The total spin of the ground state of a Heisenberg magnet on a pentagon

Site i has spin sᵢ and spin vector Sᵢ (ħ = 1). How large can the total spin of a ground state be, and how much does a larger spin cost?
  (a) H = S₁·S₂ + S₁·S₅ + S₂·S₃ + S₃·S₄ + S₄·S₅, with all spins 1
  (b) H = S₁·S₂ + S₁·S₅ + S₂·S₃ + S₃·S₄ + 2S₄·S₅, with all spins 1
  (c) H = 3S₁·S₂ + 4S₁·S₅ + 3S₂·S₃ + 4S₃·S₄ + S₄·S₅, with all spins 1
  (d) H = 3S₁·S₂ + 3S₁·S₅ + S₂·S₃ + S₃·S₄ + 2S₄·S₅, with all spins 1

(a) First take the state with
  S₄ and S₃ + S₅ (spin 2) coupled to spin 1 up, with scalar product −3 and ⟨S₃ᶻ⟩ = ⟨S₅ᶻ⟩ = 3/4, ⟨S₄ᶻ⟩ = −1/2
  the singlet S₁·S₂ = −2
In a group of sites at its largest spin p, Sᵢ acts as sᵢ/p times the group's spin, and an inner bond gives sᵢsⱼ. The moments follow from a rule: if spins p and q are coupled to total spin S with Sᶻ = S, the first has the mean z component [S(S+1) + p(p+1) − q(q+1)]/(2S + 2). A bond between separate factors of the state gives ⟨Sᵢᶻ⟩⟨Sⱼᶻ⟩. This gives ⟨H⟩ = −2 − 3/2 − 3/2 = −5.

Two groups of sites whose spins add up to p and q have, at total spin S, a scalar product of at least [S(S+1) − p(p+1) − q(q+1)]/2. When a block's field μ equals one of its allowed values of S, S(S+1)/2 − μS is least there. A multiplet of spin 3 or more has a member with Σᵢ Sᵢᶻ ≥ 3. On it, write H as the sum of the left sides in
  S₁·S₂ − 2(S₁ + S₂)ᶻ ≥ (6 − 2·2)/2 − 4 = −3
  S₁·S₅ − 2(S₁ + S₅)ᶻ ≥ −3
  S₂·S₃ − 2(S₂ + S₃)ᶻ ≥ −3
  S₃·S₄ − 2(S₃ + S₄)ᶻ ≥ −3
  S₄·S₅ − 2(S₄ + S₅)ᶻ ≥ −3
  4Σᵢ Sᵢᶻ ≥ 12
The shared terms add up: −1·2 − 1·2 + 4 = 0 for S₁ᶻ, S₂ᶻ, S₅ᶻ, S₃ᶻ, S₄ᶻ. So its energy is at least −3.

Every ground state therefore has spin at most 2, and reaching spin 3 costs at least −3 + 5 = 2. Numerically (uncertified) the two energies are −6.531 and −1.618, so that is 41% of the true cost.

(b) First take the state with
  S₂ and S₁ + S₃ (spin 2) coupled to spin 1 up, with scalar product −3 and ⟨S₁ᶻ⟩ = ⟨S₃ᶻ⟩ = 3/4, ⟨S₂ᶻ⟩ = −1/2
  the singlet S₄·S₅ = −2
This gives ⟨H⟩ = −3/2 − 3/2 + 2·(−2) = −7.

A multiplet of spin 3 or more has a member with Σᵢ Sᵢᶻ ≥ 3. On it, write H as the sum of the left sides in
  S₁·S₂ − 2(S₁ + S₂)ᶻ ≥ −3
  S₂·S₃ − 2(S₂ + S₃)ᶻ ≥ −3
  S₄·(S₃ + S₅) − 2(S₃ + S₄ + S₅)ᶻ ≥ (6 − 2 − 6)/2 − 4 = −5
  S₅·(S₁ + S₄) − 2(S₁ + S₄ + S₅)ᶻ ≥ −5
  4Σᵢ Sᵢᶻ ≥ 12
Here −1·2 − 1·2 + 4 = 0 for S₁ᶻ, S₂ᶻ, S₃ᶻ, S₄ᶻ, S₅ᶻ; 1 + 1 = 2 for S₄·S₅. So its energy is at least −4.

Every ground state therefore has spin at most 2, and reaching spin 3 costs at least −4 + 7 = 3. Numerically the two energies are −7.908 and −2.741, so that is 58% of the true cost.

(c) First take the state with
  S₁ and S₂ + S₅ (spin 2) coupled to spin 1 up, with scalar product −3 and ⟨S₁ᶻ⟩ = −1/2, ⟨S₂ᶻ⟩ = ⟨S₅ᶻ⟩ = 3/4
  the singlet S₃·S₄ = −2
This gives ⟨H⟩ = 3·(−3/2) + 4·(−3/2) + 4·(−2) = −37/2 = −18.5.

A multiplet of spin 3 or more has a member with Σᵢ Sᵢᶻ ≥ 3. On it, write H as the sum of the left sides in
  2[S₁·S₅ − 2(S₁ + S₅)ᶻ] ≥ 2[(6 − 2·2)/2 − 4] = −6
  2[S₃·S₄ − 2(S₃ + S₄)ᶻ] ≥ −6
  S₄·S₅ − 2(S₄ + S₅)ᶻ ≥ −3
  2[S₁·(S₂ + S₅) − 2(S₁ + S₂ + S₅)ᶻ] ≥ 2[(6 − 2 − 6)/2 − 4] = −10
  S₂·(S₁ + S₃) − 2(S₁ + S₂ + S₃)ᶻ ≥ −5
  2[S₃·(S₂ + S₄) − 2(S₂ + S₃ + S₄)ᶻ] ≥ −10
  10Σᵢ Sᵢᶻ ≥ 30
Here 2 + 2 = 4 for S₁·S₅, S₃·S₄; −2·2 − 2·2 − 1·2 + 10 = 0 for S₁ᶻ; −2·2 − 1·2 − 2·2 + 10 = 0 for S₅ᶻ, S₃ᶻ, S₄ᶻ, S₂ᶻ; 2 + 1 = 3 for S₁·S₂; 1 + 2 = 3 for S₂·S₃. So its energy is at least −10.

Every ground state therefore has spin at most 2, and reaching spin 3 costs at least −10 + 37/2 = 17/2 = 8.5. Numerically the two energies are −20.214 and −7.103, so that is 65% of the true cost.

(d) First take the state with
  S₁ + S₄ (spin 2) and S₂ + S₅ (spin 2) coupled to spin 0, with scalar product −6
  S₃ᶻ = 1
This gives ⟨H⟩ = 3·(−3/2) + 3·(−3/2) + 2·(−3/2) = −12.

If the spins of two groups of sites add up to p ≥ q, the scalar product of their spin vectors is at least −q(p + 1). A multiplet of spin 3 or more has a member with Σᵢ Sᵢᶻ ≥ 3. On it, write H as the sum of the left sides in
  2[S₁·S₂ − (S₁ + S₂)ᶻ] ≥ 2[(2 − 2·2)/2 − 1] = −4
  2[S₁·S₅ − (S₁ + S₅)ᶻ] ≥ −4
  S₂·S₃ − 2(S₂ + S₃)ᶻ ≥ −3
  S₃·S₄ − 2(S₃ + S₄)ᶻ ≥ −3
  2[S₄·S₅ − (S₄ + S₅)ᶻ] ≥ −4
  S₁·(S₂ + S₅) ≥ −1·3 = −3
  4Σᵢ Sᵢᶻ ≥ 12
Here 2 + 1 = 3 for S₁·S₂, S₁·S₅; −2 − 2 + 4 = 0 for S₁ᶻ, S₅ᶻ; −2 − 1·2 + 4 = 0 for S₂ᶻ; −1·2 − 1·2 + 4 = 0 for S₃ᶻ; −1·2 − 2 + 4 = 0 for S₄ᶻ. So its energy is at least −9.

Every ground state therefore has spin at most 2, and reaching spin 3 costs at least −9 + 12 = 3. Numerically the two energies are −13.295 and −6.431, so that is 44% of the true cost.